Three Coulomb attractions of strengths 1, 2 and 4 between masses 1, 1 and 1

In the 3D continuum (ħ = 1), three particles with masses 1, 1 and 1 have
H = p₁²/2 + p₂²/2 + p₃²/2 − 1/r₁₂ − 2/r₁₃ − 4/r₂₃.
E is the bottom of the spectrum at zero total momentum, with no exchange symmetry imposed.

Final and intermediate bounds are rounded outwards (lower ones down, upper ones up), with their coefficients rounded in the safe direction and the minima after the result to the nearest. Gaps come from the printed bounds.

1. Pairs. If the momentum k is conjugate to a separation r, then ak² − g/r is a hydrogen atom, so at least −g²/(4a). A sum of such terms is at least the sum of their minima. If each particle splits its kinetic energy equally among its pairs, they get a = 1/2, 1/2, 1/2, and E ≥ −(1/(1/2) + 4/(1/2) + 16/(1/2))/4 = −10.5.

2. Pairs at zero total momentum. Each of these momenta is conjugate to its pair's separation, and is squared using p₁ + p₂ + p₃ = 0:
k₁₂ = 3p₁/4 − p₂/4, k₁₂² = 3p₁²/4 + p₂²/4 − 3p₃²/16
k₁₃ = 3p₁/4 − p₃/4, k₁₃² = 3p₁²/4 − 3p₂²/16 + p₃²/4
k₂₃ = 0.57p₂ − 0.43p₃, k₂₃² = −0.2451p₁² + 0.57p₂² + 0.43p₃²
The kinetic energy is at least 0.336k₁₂² + 0.636k₁₃² + 0.939k₂₃², term by term:
p₁²: (3/4)·0.336 + (3/4)·0.636 − 0.2451·0.939 ≤ 1/2
p₂²: (1/4)·0.336 − (3/16)·0.636 + 0.57·0.939 ≤ 1/2
p₃²: −(3/16)·0.336 + (1/4)·0.636 + 0.43·0.939 ≤ 1/2
So E ≥ −(1/0.336 + 4/0.636 + 16/0.939)/4 ≥ −6.577.

3. Local energy. The positive ψ = exp(−r₁₂/2 − r₁₃ − 2r₂₃) cancels every 1/r, and by Barta's inequality E is at least the least value of
Hψ/ψ = −1/4 − 1 − 4 − (1/2)·cos θ₁ − cos θ₂ − 2·cos θ₃,
where θᵢ is the triangle's angle at i. With unit vectors eᵢ along the opposite sides, taken round the triangle, Σ wᵢ cos θᵢ = w₁w₂w₃(Σ 1/wᵢ² − |Σ eᵢ/wᵢ|²)/2. Here that vector's length is at least 2 − 1/2 − 1 ≥ 0, so the cosine terms are largest on a line with particle 1 in the middle, where they give 2 + 1 − 1/2 = 5/2. So E ≥ −7.75.

4. A trial state. Any state's mean energy bounds E from above. Put r₁₂ = x + y, r₁₃ = x + z, r₂₃ = y + z, with volume r₁₂r₁₃r₂₃ dx dy dz. For the weight exp(−αx − βy − γz), let Π = αβγ. In units of 1/Π³, the overlap (the integral of 1) is 2(α + β + γ)(αβ + αγ + βγ) − 4Π, and the integral of 1/r₁₂ is 2α²β² + (α + β + γ)Π. By parts, ψ = e^(−F) has ⟨p²⟩ = ⟨∇²F⟩/2. Take ψ = exp(−3r₁₂/2 − 2r₁₃ − 4r₂₃).
ψ² has (α, β, γ) = (7, 11, 12), Π = 924 and overlap 2·30·293 − 4·924 = 13884. 1/r₁₂ gives 2·77² + 27720 = 39578, 1/r₁₃ gives 2·84² + 27720 = 41832 and 1/r₂₃ gives 2·132² + 27720 = 62568.
Then p₁² gives (3/2)·39578 + 2·41832 = 143031, p₂² gives (3/2)·39578 + 4·62568 = 309639 and p₃² gives 2·41832 + 4·62568 = 333936. The kinetic energy is (1/2)·143031 + (1/2)·309639 + (1/2)·333936 = 393303 and the net attraction is 39578 + 2·41832 + 4·62568 = 373514.
Multiplying the exponents by λ gives ⟨H⟩ ≤ 28.328λ² − 26.902λ. At λ ≈ 0.4748, E ≤ −26.902²/(4·28.328) ≤ −6.386.

Result: −6.577 ≤ E ≤ −6.386. Relative to the trial state's total binding, 6.386, the gaps are 64.4% (equal shares), 3.0% (tuned shares) and 21.4% (local energy). A large basis gives −6.400 (uncertified), 0.177 above the lower bound and 0.014 below the upper.

In the trial state at λ = 0.4748, ⟨p₁²⟩ ≈ 2.3224, ⟨p₂²⟩ ≈ 5.0276 and ⟨p₃²⟩ ≈ 5.4221. The pair terms of step 2 then average:
12: 0.336·1.9821 − 1.3535 ≈ −0.688, against the minimum −0.744
13: 0.636·2.1547 − 2·1.4306 ≈ −1.491, against the minimum −1.572
23: 0.939·4.6280 − 4·2.1397 ≈ −4.213, against the minimum −4.260

Second case. Three particles with masses 1, 1 and 1 have
H = p₁²/2 + p₂²/2 + p₃²/2 − 1/r₁₂ − 3/r₁₃ − 4/r₂₃.

1. Pairs. If each particle splits its kinetic energy equally among its pairs, they get a = 1/2, 1/2, 1/2, and E ≥ −(1/(1/2) + 9/(1/2) + 16/(1/2))/4 = −13.

2. Pairs at zero total momentum.
k₁₂ = 0.6p₁ − 0.4p₂, k₁₂² = 0.6p₁² + 0.4p₂² − 0.24p₃²
k₁₃ = 0.7p₁ − 0.3p₃, k₁₃² = 0.7p₁² − 0.21p₂² + 0.3p₃²
k₂₃ = 5p₂/8 − 3p₃/8, k₂₃² = −15p₁²/64 + 5p₂²/8 + 3p₃²/8
The kinetic energy is at least 0.273k₁₂² + 0.776k₁₃² + 0.886k₂₃², term by term:
p₁²: 0.6·0.273 + 0.7·0.776 − (15/64)·0.886 ≤ 1/2
p₂²: 0.4·0.273 − 0.21·0.776 + (5/8)·0.886 ≤ 1/2
p₃²: −0.24·0.273 + 0.3·0.776 + (3/8)·0.886 ≤ 1/2
So E ≥ −(1/0.273 + 9/0.776 + 16/0.886)/4 ≥ −8.330.

3. Local energy. The positive ψ = exp(−r₁₂/2 − 3r₁₃/2 − 2r₂₃) cancels every 1/r, and by Barta's inequality E is at least the least value of
Hψ/ψ = −1/4 − 9/4 − 4 − (3/4)·cos θ₁ − cos θ₂ − 3·cos θ₃,
where θᵢ is the triangle's angle at i. With unit vectors eᵢ along the opposite sides, taken round the triangle, Σ wᵢ cos θᵢ = w₁w₂w₃(Σ 1/wᵢ² − |Σ eᵢ/wᵢ|²)/2. Here that vector's length is at least 4/3 − 1/3 − 1 ≥ 0, so the cosine terms are largest on a line with particle 1 in the middle, where they give 3 + 1 − 3/4 = 13/4. So E ≥ −9.75.

4. A trial state. Take ψ = exp(−r₁₂ − 3r₁₃/2 − 2r₂₃).
ψ² has (α, β, γ) = (5, 6, 7), Π = 210 and overlap 2·18·107 − 4·210 = 3012. 1/r₁₂ gives 2·30² + 3780 = 5580, 1/r₁₃ gives 2·35² + 3780 = 6230 and 1/r₂₃ gives 2·42² + 3780 = 7308.
Then p₁² gives 5580 + (3/2)·6230 = 14925, p₂² gives 5580 + 2·7308 = 20196 and p₃² gives (3/2)·6230 + 2·7308 = 23961. The kinetic energy is (1/2)·14925 + (1/2)·20196 + (1/2)·23961 = 29541 and the net attraction is 5580 + 3·6230 + 4·7308 = 53502.
Multiplying the exponents by λ gives ⟨H⟩ ≤ 9.8078λ² − 17.762λ. At λ ≈ 0.9055, E ≤ −17.762²/(4·9.8078) ≤ −8.041.

Result: −8.330 ≤ E ≤ −8.041. Relative to the trial state's total binding, 8.041, the gaps are 61.7% (equal shares), 3.6% (tuned shares) and 21.3% (local energy). A large basis gives −8.070 (uncertified).

Since ⟨k²⟩ ≥ ⟨1/r⟩², step 2 also shows that the true ground state has Σ a(⟨1/r⟩ − g/(2a))² ≤ 8.330 − 8.041 = 0.289. Hence
⟨1/r₁₂⟩ lies within √(0.289/0.273) of 1/(2·0.273), so between 0.80 and 2.87; the trial state has 1.68.
⟨1/r₁₃⟩ lies within √(0.289/0.776) of 3/(2·0.776), so between 1.32 and 2.55; the trial state has 1.87.
⟨1/r₂₃⟩ lies within √(0.289/0.886) of 4/(2·0.886), so between 1.68 and 2.83; the trial state has 2.20.

Third case. Three particles with masses 1, 1 and 1 have
H = p₁²/2 + p₂²/2 + p₃²/2 − 1/r₁₂ − 6/r₁₃ − 6/r₂₃.

1. Pairs. If each particle splits its kinetic energy equally among its pairs, they get a = 1/2, 1/2, 1/2, and E ≥ −(1/(1/2) + 2·36/(1/2))/4 = −36.5.

2. Pairs at zero total momentum.
k₁₂ = p₁/2 − p₂/2, k₁₂² = p₁²/2 + p₂²/2 − p₃²/4
k₁₃ = 0.69p₁ − 0.31p₃, k₁₃² = 0.69p₁² − 0.2139p₂² + 0.31p₃²
k₂₃ = 0.69p₂ − 0.31p₃, k₂₃² = −0.2139p₁² + 0.69p₂² + 0.31p₃²
The kinetic energy is at least 0.168k₁₂² + 0.873k₁₃² + 0.873k₂₃², term by term:
p₁²: (1/2)·0.168 + 0.69·0.873 − 0.2139·0.873 ≤ 1/2
p₂²: (1/2)·0.168 − 0.2139·0.873 + 0.69·0.873 ≤ 1/2
p₃²: −(1/4)·0.168 + 0.31·0.873 + 0.31·0.873 ≤ 1/2
So E ≥ −(1/0.168 + 2·36/0.873)/4 ≥ −22.11.

3. Local energy. The positive ψ = exp(−r₁₂/2 − 3r₁₃ − 3r₂₃) cancels every 1/r, and by Barta's inequality E is at least the least value of
Hψ/ψ = −1/4 − 9 − 9 − (3/2)·cos θ₁ − (3/2)·cos θ₂ − 9·cos θ₃,
where θᵢ is the triangle's angle at i. Dropping the square leaves (9·(3/2)/(3/2) + 9·(3/2)/(3/2) + (3/2)·(3/2)/9)/2 = 73/8. So E ≥ −27.38.

4. A trial state. Take ψ = exp(−r₁₂/2 − r₁₃ − r₂₃).
ψ² has (α, β, γ) = (3, 3, 4), Π = 36 and overlap 2·10·33 − 4·36 = 516. 1/r₁₂ gives 2·9² + 360 = 522, 1/r₁₃ gives 2·12² + 360 = 648 and 1/r₂₃ gives 2·12² + 360 = 648.
Then p₁² gives (1/2)·522 + 648 = 909, p₂² gives (1/2)·522 + 648 = 909 and p₃² gives 648 + 648 = 1296. The kinetic energy is (1/2)·909 + (1/2)·909 + (1/2)·1296 = 1557 and the net attraction is 522 + 6·648 + 6·648 = 8298.
Multiplying the exponents by λ gives ⟨H⟩ ≤ 3.0175λ² − 16.081λ. At λ ≈ 2.665, E ≤ −16.081²/(4·3.0175) ≤ −21.42.

Result: −22.11 ≤ E ≤ −21.42. Relative to the trial state's total binding, 21.42, the gaps are 70.4% (equal shares), 3.2% (tuned shares) and 27.8% (local energy). A large basis gives −21.53 (uncertified).

Since ⟨k²⟩ ≥ ⟨1/r⟩², step 2 also shows that the true ground state has Σ a(⟨1/r⟩ − g/(2a))² ≤ 22.11 − 21.42 = 0.69. Hence
⟨1/r₁₂⟩ lies within √(0.69/0.168) of 1/(2·0.168), so between 0.94 and 5.01; the trial state has 2.70.
⟨1/r₁₃⟩ lies within √(0.69/0.873) of 6/(2·0.873), so between 2.54 and 4.33; the trial state has 3.35.
⟨1/r₂₃⟩ lies within √(0.69/0.873) of 6/(2·0.873), so between 2.54 and 4.33; the trial state has 3.35.